Consistent marginals for the spin-1 Heisenberg two-leg ladder with single-ion anisotropy

Each cell n ∈ ℤ has spins aₙ and bₙ of length 1 (ħ = 1), and

H = Σₙ [aₙ·aₙ₊₁ + bₙ·bₙ₊₁ + aₙ·bₙ − 0.25 [(aᶻₙ)² + (bᶻₙ)²]].

Bound the ground-state energy per cell, e, by requiring a cluster's density matrix to look translation invariant.

Gaps and percentages come from the printed, rounded numbers, unless stated otherwise.

On the consecutive sites a₁, b₁, a₂, b₂, a₃ (written a₁…a₃), sharing each term equally among its copies gives

K = (1/2) (a₁·a₂ + a₂·a₃ + a₁·b₁ + a₂·b₂) + b₁·b₂ − (1/12) [(aᶻ₁)² + (aᶻ₂)² + (aᶻ₃)²] − (1/8) [(bᶻ₁)² + (bᶻ₂)²],

whose translates add up to H. The lowest sectors of K begin at −4.514 for total Sᶻ = 0 (51 states), −4.59345 for ±1 (45) and −3.602 for ±2 (30). So e ≥ −4.5935 (bounds are verified and rounded outwards). Averaged over translations, the true state has the same reduced density matrix (marginal) on a₁b₁a₂ and a₂b₂a₃, and minimizing ⟨K⟩ under that condition raises the bound to −4.5015. To see what matters, each row below requires one more operator to have the same mean on all its copies in the cluster. Each was picked for its gain and simplicity, from up to 13 tried at that step. Any last rows that gained almost nothing are left out.

operator | copies' means in the previous optimal density matrix | e ≥ | part of the full gain so far | lost if only this row is dropped (from unrounded values)
bˣₙaˣₙ₊₁ + bʸₙaʸₙ₊₁ | 0.47, 0.30 | −4.5608 | 36% | 59%
bᶻₙaᶻₙ₊₁ | 0.386, 0.309 | −4.5329 | 66% | 39%
aₙ·bₙ | −1.32, −1.10 | −4.5104 | 90% | 27%
(aᶻₙ)² | 0.80, 0.71, 0.76 | −4.5038 | 98% | 7%

The multipliers of these conditions add terms that cancel between translates. Rounded, they give the certificate

K′ = 0.5 a₁·a₂ + 0.5 a₂·a₃ + b₁·b₂ + 0.3 a₁·b₁ + 0.7 a₂·b₂ + 0.05 (aᶻ₁)² − 0.25 (aᶻ₂)² − 0.05 (aᶻ₃)² − 0.125 (bᶻ₁)² − 0.125 (bᶻ₂)² + bˣ₁aˣ₂ + bʸ₁aʸ₂ − (bˣ₂aˣ₃ + bʸ₂aʸ₃) + 0.75 bᶻ₁aᶻ₂ − 0.75 bᶻ₂aᶻ₃.

The lowest sectors of K′ begin at −4.50871 for total Sᶻ = 0, −4.503 for ±1 and −4.338 for ±2. So e ≥ −4.5088. The last row's −4.5038 uses the multipliers before rounding, and the full −4.5015 uses all the conditions, in separate certificates.

Matrix-product states of bond dimension χ give e ≤ −3.862 (χ = 2), −4.109 (χ = 4), −4.133 (χ = 8) and −4.140 (χ = 16 to 32). The best product state found has −3.500, so the correlation energy is about 0.640. The table's three lower bounds impose no condition, equal means for the terms of H, and equal marginals. The gap from the third to −4.140 is given relative to the correlation energy.

best cluster tried of each length | states | no condition | terms of H | marginals | gap | time
a₁…b₂ | 81 | −4.989 | −4.989 | −4.989 | 133% | 0.4 s
a₁…a₃ | 243 | −4.5935 | −4.559 | −4.5015 | 56% | 0.2 s
b₁…a₄ | 729 | −4.354 | −4.299 | −4.270 | 20% | 1 s

Hence −4.270 ≤ e ≤ −4.140. The lower bound comes from the marginals on b₁…a₄, by a separate certificate that is not printed. On b₁…a₄, operators outside H close 18% of the gap left at −4.299.

uncertified mean | optimum on 5 spins | on 6 | trial state
aₙ·aₙ₊₁ | −1.403 | −1.295 | −1.224
bₙ·bₙ₊₁ | −1.662 | −1.295 | −1.224
aₙ·bₙ | −1.072 | −1.308 | −1.278
(aᶻₙ)² | 0.738 | 0.744 | 0.828
(bᶻₙ)² | 0.716 | 0.744 | 0.828
bˣₙaˣₙ₊₁ + bʸₙaʸₙ₊₁ | 0.492 | 0.467 | 0.290
bᶻₙaᶻₙ₊₁ | 0.404 | 0.456 | 0.636

The optimum has entropy 1.57 bits on a₁…a₃ but 2.71 on a₁b₁a₂, a drop that no translation-invariant state can have. On b₁…a₄ the drop is 0.40 bits.

With coefficient g on O = (aᶻₙ)² + (bᶻₙ)², equal marginals within b₁…a₄ and freshly optimized trial states with χ ≤ 16 give:

g | e ≥ | e ≤ | product state | gap | ⟨O⟩ at the optimum | in the trial state
−0.125 | −4.089 | −3.937 | −3.250 | 22% | 1.412 | 1.573
−0.25 | −4.270 | −4.140 | −3.500 | 20% | 1.488 | 1.659
−0.375 | −4.461 | −4.351 | −3.750 | 18% | 1.558 | 1.713
−0.5 | −4.659 | −4.567 | −4.000 | 16% | 1.619 | 1.752
−0.75 | −5.077 | −5.013 | −4.500 | 12% | 1.715 | 1.806